2 + 4 unequal charges on the sphere S² with the logarithmic repulsion −ln r

6 classical particles lie on the unit sphere in ℝ³: 2 of kind A with charge q = 1 and 4 of kind B with charge q = 4. A pair at chord distance r has the energy qq′ times −ln r. Enclose the lowest total energy E₀.

Bounds are rounded outwards (lower ones down, upper ones up). Unless stated otherwise, gaps come from the printed bounds.

With t = x·y = 1 − r²/2, two unit charges have f(t) = −½ ln(2 − 2t). The zonal polynomials of S² are P₁ = t, P₂ = (3t² − 1)/2, P₃ = (5t³ − 3t)/2, P₄ = (35t⁴ − 30t² + 3)/8, … By the addition theorem, Σ_ij z_i z_j P_k(t_ij) ≥ 0 for any weights z.

First take z = q. Then any h = Σ c_k P_k ≤ f with c₁, c₂, … ≥ 0 gives E₀ ≥ [324c₀ − 66h(1)]/2, as Σq = 18 and Σq² = 66. That is the Delsarte–Yudin problem for M = 54/11 ≈ 4.909 equal particles. If their low multipoles vanished, a particle's partners would have Σ t^j = M⟨t^j⟩ − 1, with the uniform average ⟨t^j⟩, that is −1, 0.6364, −1, … The best h of degree m touches f at the nodes t of their Gauss or Radau rule, with weights w, and proves 33 Σ w f. The table uses the unrounded t and w.
m | t (w) | f(t) | lower bound
1 | −0.256 (3.91) | −0.4605 | −59.41
2 | −1 (0.58), −1/8 (3.32) | −0.6931, −0.4055 | −57.854

A single h touches f at the same t for all pairs, whatever their charges. Instead give pairs of the kinds a and b their own h_ab = c_ab + Σ G_k[a, b] P_k ≤ f. If the matrices G_k are positive semidefinite, each multipole term T_k = ½ Σ_ij q_i q_j G_k[a_i, a_j] P_k(t_ij) is nonnegative, and E is a constant plus Σ_pairs qq′(f − h_ab) + Σ T_k. A certificate of degree 2, checked in interval arithmetic, is
h_AA = −0.29113 + 0.6389 P₁ + 0.2278 P₂
h_AB = −0.28515 + 0.5394 P₁ + 0.1314 P₂
h_BB = −0.31349 + 0.4555 P₁ + 0.0758 P₂
The G_k pass an exact positivity test, with determinants 6.7×10⁻⁵, 1.3×10⁻⁶. The constant is qq′c_ab for each pair, less ½q² Σ_k G_k[a, a] for each particle:
E₀ ≥ 1 × (−0.29113) + 32 × (−0.28515) + 96 × (−0.31349) − 1 × 0.8667 − 32 × 0.5313 = −57.37927.

Semidefinite programs give the best certificates. The middle columns are the dual optimum's nearest shell with at least 0.05 partners, as t (partners), and are uncertified.
degree | A around A | A around B | B around B | lower bound | seconds
1 | 0.107 (1) | −0.084 (2) | −0.316 (3) | −59.14 | 0.07
2 | 0.485 (1) | 0.182 (1.51) | −0.265 (2.81) | −57.378 | 0.1
3 | 0.609 (0.79) | 0.172 (1.54) | −0.26 (2.79) | −57.350 | 0.1
6 | 0.592 (0.5) | 0.193 (1.55) | −0.263 (2.75) | −57.328 | 0.3
12 | 0.586 (0.52) | 0.194 (1.54) | −0.263 (2.76) | −57.328 | 0.6

The best of 800 numerical descents (point group C2v) has its nearest pairs in these ranges (up to four in a row).
pairs | t (partners) | energy of all such pairs
A around A | −0.04 (1) | −0.366
A around B | 0.29 (1), 0.12 (0.5), −1 (0.5) | −10.581
B around B | −0.21 to −0.26 (2.5), −0.65 (0.5) | −46.272
So −57.328 ≤ E₀ ≤ −57.219. Relative to the correlation energy (the 32.30 saved over random positions), the gap is 2.0% with a single h of degree 2, and with matrices 5.9% at degree 1, 0.49% at 2, 0.41% at 3, 0.34% at 6 and 0.34% at 12.

From unrounded values, the last gap comes from f − h on AB pairs (26%), T₅ (19%), T₄ (16%), T₃ (15%) and other terms, each no larger (24% in all). In the degree-12 certificate, the top eigenvectors of G₁, G₂, …, times the charges, weight a B 3.36, 2.18, 0.48, −0.55 times as much as an A, against the charge ratio 4.